A sum of squares for a cluster–Ising model on the complete graph of five sites

Each site has a spin ½ with Pauli matrices X, Y, Z, and a string is a product of these. Enclose the lowest eigenvalue E₀ of
  (a) H = −2X₁Z₂Z₃Z₄Z₅ − 2Z₁X₂Z₃Z₄Z₅ − 2Z₁Z₂X₃Z₄Z₅ − 2Z₁Z₂Z₃X₄Z₅ − 4Z₁Z₂Z₃Z₄X₅ + 2Z₁Z₂ + 2Z₁Z₃ + 2Z₁Z₄ + 3Z₁Z₅ + 2Z₂Z₃ + 2Z₂Z₄ + 3Z₂Z₅ + 2Z₃Z₄ + 3Z₃Z₅ + 3Z₄Z₅
  (b) H = −4X₁Z₂Z₃Z₄Z₅ − 4Z₁X₂Z₃Z₄Z₅ − 4Z₁Z₂X₃Z₄Z₅ − 2Z₁Z₂Z₃X₄Z₅ − 4Z₁Z₂Z₃Z₄X₅ + 3X₁X₂ − X₁X₃ − 3X₁X₄ − X₁X₅ + 3X₂X₃ + 3X₂X₄ + 3X₂X₅ − 3X₃X₄ − X₃X₅ − 3X₄X₅

Bounds are rounded outwards (lower ones down, upper ones up). Unless stated otherwise, percentages come from the rounded numbers as printed.

(a) Giving each term its own lowest eigenvalue, E₀ ≥ −36. The aim is to write the energy as a constant plus squares A†A, whose means cannot be negative. H is unchanged by the site permutations (1 2 3 4) and (1 2). Average the ground state over the group that these generate, and write ≃ between operators that then have equal means. Then H ≃ −8Z₁Z₂Z₃X₄Z₅ − 4Z₁Z₂Z₃Z₄X₅ + 12Z₁Z₂ + 12Z₁Z₅. In A†A, two strings with real coefficients leave a cross term only if they commute, and a relative factor i reverses that. Take
  A₁ = 3 − 2Z₁Z₂Z₃X₄Z₅ + Z₁Z₄ + Z₂Z₄ + Z₃Z₄ + 2Z₄Z₅
    A₁² = 20 − 12Z₁Z₂Z₃X₄Z₅ + 6Z₁Z₄ + 6Z₂Z₄ + 6Z₃Z₄ + 12Z₄Z₅ + 2Z₁Z₂ + 2Z₁Z₃ + 4Z₁Z₅ + 2Z₂Z₃ + 4Z₂Z₅ + 4Z₃Z₅ ≃ 20 − 12Z₁Z₂Z₃X₄Z₅ + 24Z₁Z₂ + 24Z₁Z₅
Let W = A₁², and compare it with the energy term by term:
operator | coefficient in W | in 2H
Z₁Z₂Z₃X₄Z₅ | −12 | −16
Z₁Z₂Z₃Z₄X₅ | 0 | −8
Z₁Z₂ | 24 | 24
Z₁Z₅ | 24 | 24
1 | 20 | 0
So 2H ≃ W − 20 − 4Z₁Z₂Z₃X₄Z₅ − 8Z₁Z₂Z₃Z₄X₅. As ⟨W⟩ ≥ 0 and no string's mean exceeds 1 in size, E₀ ≥ (−20 − 4 − 8)/2 = −16.

For an upper bound, start from the state with Z₁Z₂Z₃Z₄X₅ = Z₁Z₂Z₃X₄Z₅ = Z₁Z₂X₃Z₄Z₅ = Z₁X₂Z₃Z₄Z₅ = X₁Z₂Z₃Z₄Z₅ = 1. With c = cos θ and s = sin θ, U = exp(iθG/2) has U†PU = cP + i·sPG if P anticommutes with G. Apply U in turn for
  G = Z₂Z₃Z₄Y₅, c₁ = 15/17, s₁ = −8/17
  G = Z₁Z₃Z₄Y₅, c₂ = 12/13, s₂ = −5/13
  G = Z₁Z₂Y₄Z₅, c₃ = 15/17, s₃ = −8/17
Only products of the fixed strings have nonzero means in the starting state, so ⟨X₁Z₂Z₃Z₄Z₅⟩ = c₁ = 15/17, ⟨Z₁X₂Z₃Z₄Z₅⟩ = c₂ = 12/13, ⟨Z₁Z₂X₃Z₄Z₅⟩ = ⟨Z₁Z₂Z₃X₄Z₅⟩ = c₃ = 15/17, ⟨Z₁Z₂Z₃Z₄X₅⟩ = c₁c₂ = 180/221, ⟨Z₁Z₂⟩ = ⟨Z₁Z₃⟩ = ⟨Z₁Z₄⟩ = ⟨Z₂Z₃⟩ = ⟨Z₂Z₄⟩ = ⟨Z₃Z₅⟩ = ⟨Z₄Z₅⟩ = 0, ⟨Z₁Z₅⟩ = s₁c₂ = −96/221, ⟨Z₂Z₅⟩ = c₁s₂ = −75/221, ⟨Z₃Z₄⟩ = s₃ = −8/17. This gives ⟨H⟩ = −2·(15/17) − 2·(12/13) − 2·(15/17) − 2·(15/17) − 4·(180/221) + 3·(−96/221) + 3·(−75/221) + 2·(−8/17) = −3019/221 ≤ −13.6606.

Hence −16 ≤ E₀ ≤ −13.6606, a gap of 17% of the trial energy's depth below the spectrum's mean (at 0). Numerically (uncertified) E₀ ≈ −14.5205, so the lower bound has 63% of the slack.

(b) Term by term, E₀ ≥ −42. H is unchanged by the site permutations (1 3 5) and (1 3). Average the ground state over the group that these generate, and write ≃ between operators that then have equal means. Then H ≃ −12Z₁Z₂Z₃Z₄X₅ − 4Z₁X₂Z₃Z₄Z₅ − 2Z₁Z₂Z₃X₄Z₅ + 9X₁X₂ − 3X₁X₃ − 9X₁X₄ + 3X₂X₄. Take
  A₁ = 8 − 4Z₁X₂Z₃Z₄Z₅ + 8X₂X₅ + 4iZ₁Y₂Z₃Z₄ − iZ₁Z₃Y₄Z₅
    A₁†A₁ = 161 − 64Z₁X₂Z₃Z₄Z₅ + 128X₂X₅ + 32Z₂Z₅ + 8X₂X₄ − 64Z₁Z₂Z₃Z₄X₅ − 16Z₁X₂Z₃Y₄Y₅ ≃ 161 − 64Z₁X₂Z₃Z₄Z₅ + 128X₁X₂ + 32Z₁Z₂ + 8X₂X₄ − 64Z₁Z₂Z₃Z₄X₅ − 16Y₁X₂Z₃Y₄Z₅
  A₂ = 8 − 4Z₁Z₂X₃Z₄Z₅ − Z₁Z₂Z₃X₄Z₅ − 5X₃X₄ − X₃X₅ − 2iZ₁Y₃Z₄Z₅
    A₂†A₂ = 111 − 64Z₁Z₂X₃Z₄Z₅ − 16Z₁Z₂Z₃X₄Z₅ − 80X₃X₄ − 16X₃X₅ + 8Y₃Y₄ − 16Z₂Z₃ − 2Z₁Z₂Y₃X₄Y₅ + 10X₄X₅ ≃ 111 − 64Z₁Z₂Z₃Z₄X₅ − 16Z₁Z₂Z₃X₄Z₅ − 70X₁X₄ − 16X₁X₃ + 8Y₁Y₄ − 16Z₁Z₂ − 2Y₁Z₂Y₃X₄Z₅
  A₃ = 2 + 2X₂X₄ − Y₃Y₄ + iZ₁Z₃Z₄Y₅
    A₃†A₃ = 10 + 8X₂X₄ − 4Y₃Y₄ + 4Z₁X₂Z₃Y₄Y₅ ≃ 10 + 8X₂X₄ − 4Y₁Y₄ + 4Y₁X₂Z₃Y₄Z₅
Let W = A₁†A₁ + 2A₂†A₂ + 4A₃†A₃:
operator | in W | in 16H
Z₁Z₂Z₃Z₄X₅ | −64 + 2·(−64) = −192 | −192
Z₁X₂Z₃Z₄Z₅ | −64 | −64
Z₁Z₂Z₃X₄Z₅ | 2·(−16) = −32 | −32
X₁X₂ | 128 | 144
X₁X₃ | 2·(−16) = −32 | −48
X₁X₄ | 2·(−70) = −140 | −144
X₂X₄ | 8 + 4·8 = 40 | 48
Z₁Z₂ | 32 + 2·(−16) = 0 | 0
Y₁X₂Z₃Y₄Z₅ | −16 + 4·4 = 0 | 0
Y₁Y₄ | 2·8 + 4·(−4) = 0 | 0
Y₁Z₂Y₃X₄Z₅ | 2·(−2) = −4 | 0
1 | 161 + 2·111 + 4·10 = 423 | 0
So 16H ≃ W − 423 + 16X₁X₂ − 16X₁X₃ − 4X₁X₄ + 8X₂X₄ + 4Y₁Z₂Y₃X₄Z₅. Thus E₀ ≥ (−423 − 16 − 16 − 4 − 8 − 4)/16 = −471/16 = −29.4375.

For an upper bound, start from the uniform mixture with X₁X₂ = X₂X₄ = X₂X₅ = −1, X₃X₄ = 1. Apply U in turn for
  G = Z₁Y₂Z₃Z₄, c₁ = 15/17, s₁ = −8/17
  G = Y₂Z₃Z₄Z₅, c₂ = 15/17, s₂ = −8/17
  G = Z₁Z₂Y₄Z₅, c₃ = 15/17, s₃ = 8/17
  G = Z₁Z₃Y₄Z₅, c₄ = 12/13, s₄ = −5/13
Then ⟨X₁Z₂Z₃Z₄Z₅⟩ = −s₂ = 8/17, ⟨Z₁X₂Z₃Z₄Z₅⟩ = −s₄ = 5/13, ⟨Z₁Z₂X₃Z₄Z₅⟩ = s₃ = 8/17, ⟨Z₁Z₂Z₃X₄Z₅⟩ = 0, ⟨Z₁Z₂Z₃Z₄X₅⟩ = −s₁ = 8/17, ⟨X₁X₂⟩ = −c₂c₄ = −180/221, ⟨X₁X₃⟩ = c₂c₃ = 225/289, ⟨X₁X₄⟩ = c₂ = 15/17, ⟨X₁X₅⟩ = c₁c₂ = 225/289, ⟨X₂X₃⟩ = −c₃c₄ = −180/221, ⟨X₂X₄⟩ = −c₄ = −12/13, ⟨X₂X₅⟩ = −c₁c₄ = −180/221, ⟨X₃X₄⟩ = c₃ = 15/17, ⟨X₃X₅⟩ = c₁c₃ = 225/289, ⟨X₄X₅⟩ = c₁ = 15/17. This gives ⟨H⟩ = −4·(8/17) − 4·(5/13) − 4·(8/17) − 4·(8/17) + 3·(−180/221) − 225/289 − 3·(15/17) − 225/289 + 3·(−180/221) + 3·(−12/13) + 3·(−180/221) − 3·(15/17) − 225/289 − 3·(15/17) ≤ −27.5618.

Hence −29.4375 ≤ E₀ ≤ −27.5618, a gap of 6.8% of the trial energy's depth below the spectrum's mean (at 0). Numerically E₀ ≈ −27.9531, so the lower bound has 79% of the slack. Of the unrounded lower bound's slack in the ground state, in shares rounded to add up, the squares in turn hold 2%, 35%, 13%, and the leftover terms 50%.